Gap at charge neutrality of a Dirac cone in a rectangular superlattice with plane group p2mg

In the infinite plane, H = σ·p + U + mσz with p = −i∇ and

U = 0
m = 0.3 − 0.5 C₁ + 0.4 C₂
C₁ = cos y
C₂ = sin x sin y

The coordinates are the phases of the reciprocal basis vectors b₁ and b₂, the second anticlockwise of the first, and energies are in units of ħ|b₁| times the cone's velocity. Reciprocal vectors G = (h, j) have integer entries, and |G|² = h² + 2j². Number the bands in order as …, −1, 1, …, continuing from the bare cones. Bound Δ = min E₁(k) − max E₋₁(k).

Bounds, including those on ‖W‖ and |k| below, are rounded outwards (lower ones down, upper ones up). Percentages and bounds on Δ come from the printed numbers.

Subdivision bounds the two entries of W = U + mσz: −0.35 ≤ 0.3 − 0.5 C₁ + 0.4 C₂ ≤ 0.95 and −0.95 ≤ −0.3 + 0.5 C₁ − 0.4 C₂ ≤ 0.35. So ‖W‖ ≤ 0.95.

H has no lowest level, so a truncated matrix A gives no bound by itself. In the window |E| < 0.83, and for |k| ≤ 0.867, an omitted wave keeps a margin d = |G| − 0.867 − 0.95 − 0.83. If every d is positive, the omitted block of H − E has an inverse between ±1/d, even while W is being switched on. So by the Schur complement, with N states kept, bands −1 and 1 lie between levels N/2 and N/2 + 1 of A − R and the same levels of A + R, where R = Σ W|p⟩⟨p|W/d over the omitted states. A bound counts only if it falls inside the window. Where a coarse search puts the edges:

states | least d | E₋₁ at Γ, in A | certified | E₁ at Γ, in A | certified
22 | (√6 − 0.867) − 1.78 ≈ −0.20 | −0.2582 | no bound | 0.2582 | no bound
46 | (√11 − 0.867) − 1.78 ≈ 0.67 | −0.25957 | [−0.25978, −0.25936] | 0.25957 | [0.25936, 0.25978]

In A, E₋₁ is too high with 22 states, and E₁ is too low with 22 states. The lattice's symmetries, with the spin turned to match and time reversed for each reflection, leave 1/4 of the zone, a quadrilateral with corners Γ = (0, 0), X = (1/2, 0), Y = (0, 1/2) and S = (1/2, 1/2).

k | bare cones | E₋₁ | E₁
Γ | 0, 0 | [−0.260, −0.259] | [0.259, 0.260]
X | −0.50, 0.50 | [−0.560, −0.557] | [0.557, 0.560]
Y | −0.71, 0.71 | [−0.527, −0.525] | [0.525, 0.527]
S | −0.87, 0.87 | [−0.715, −0.703] | [0.703, 0.715]

A is affine in k. On a triangle, the top Ritz value of A + R in the centre's states up to band −1 is convex, and so greatest at a corner. Six triangles give E₋₁ ≤ −0.194:

corners | top Ritz value there
Γ, (0, 1/4), (1/4, 1/4) | −0.194, −0.369, −0.429
Γ, (1/4, 0), (1/4, 1/4) | −0.206, −0.332, −0.417
(0, 1/4), Y, (1/4, 1/4) | −0.379, −0.508, −0.422
(1/4, 0), X, (1/4, 1/4) | −0.343, −0.532, −0.406
(1/4, 1/4), Y, S | −0.445, −0.471, −0.673
(1/4, 1/4), X, S | −0.447, −0.465, −0.661

For E₁, add to A − R a large multiple of the projector on the centre's states up to band −1. By its rank, the least eigenvalue is still at most the level that bounds E₁. That is concave, and so least at a corner. Six triangles give E₁ ≥ 0.193:

corners | least eigenvalue there
Γ, (0, 1/4), (1/4, 1/4) | 0.193, 0.369, 0.429
Γ, (1/4, 0), (1/4, 1/4) | 0.206, 0.332, 0.417
(0, 1/4), Y, (1/4, 1/4) | 0.379, 0.508, 0.422
(1/4, 0), X, (1/4, 1/4) | 0.343, 0.532, 0.405
(1/4, 1/4), Y, S | 0.444, 0.470, 0.673
(1/4, 1/4), X, S | 0.446, 0.463, 0.660

Conversely, E₋₁ ≥ −0.25978 at Γ and E₁ ≤ 0.25978 there too, so Δ ≤ 0.51956. The slack is the distance to that, as a share of its size. Now bisect the worst cell repeatedly, each half keeping its parent's bound if that is better.

triangles | max E₋₁ ≤ | min E₁ ≥ | Δ ≥ | slack | time
6 + 6 | −0.194 | 0.193 | 0.387 | 26% | 54 ms
24 + 24 | −0.2591 | 0.2591 | 0.5182 | 0.26% | 0.2 s

So 0.5182 ≤ Δ ≤ 0.51956. Discarding the cells whose bounds rule them out puts the maximum within 0.032 of Γ and the minimum within 0.032 of Γ, up to symmetry.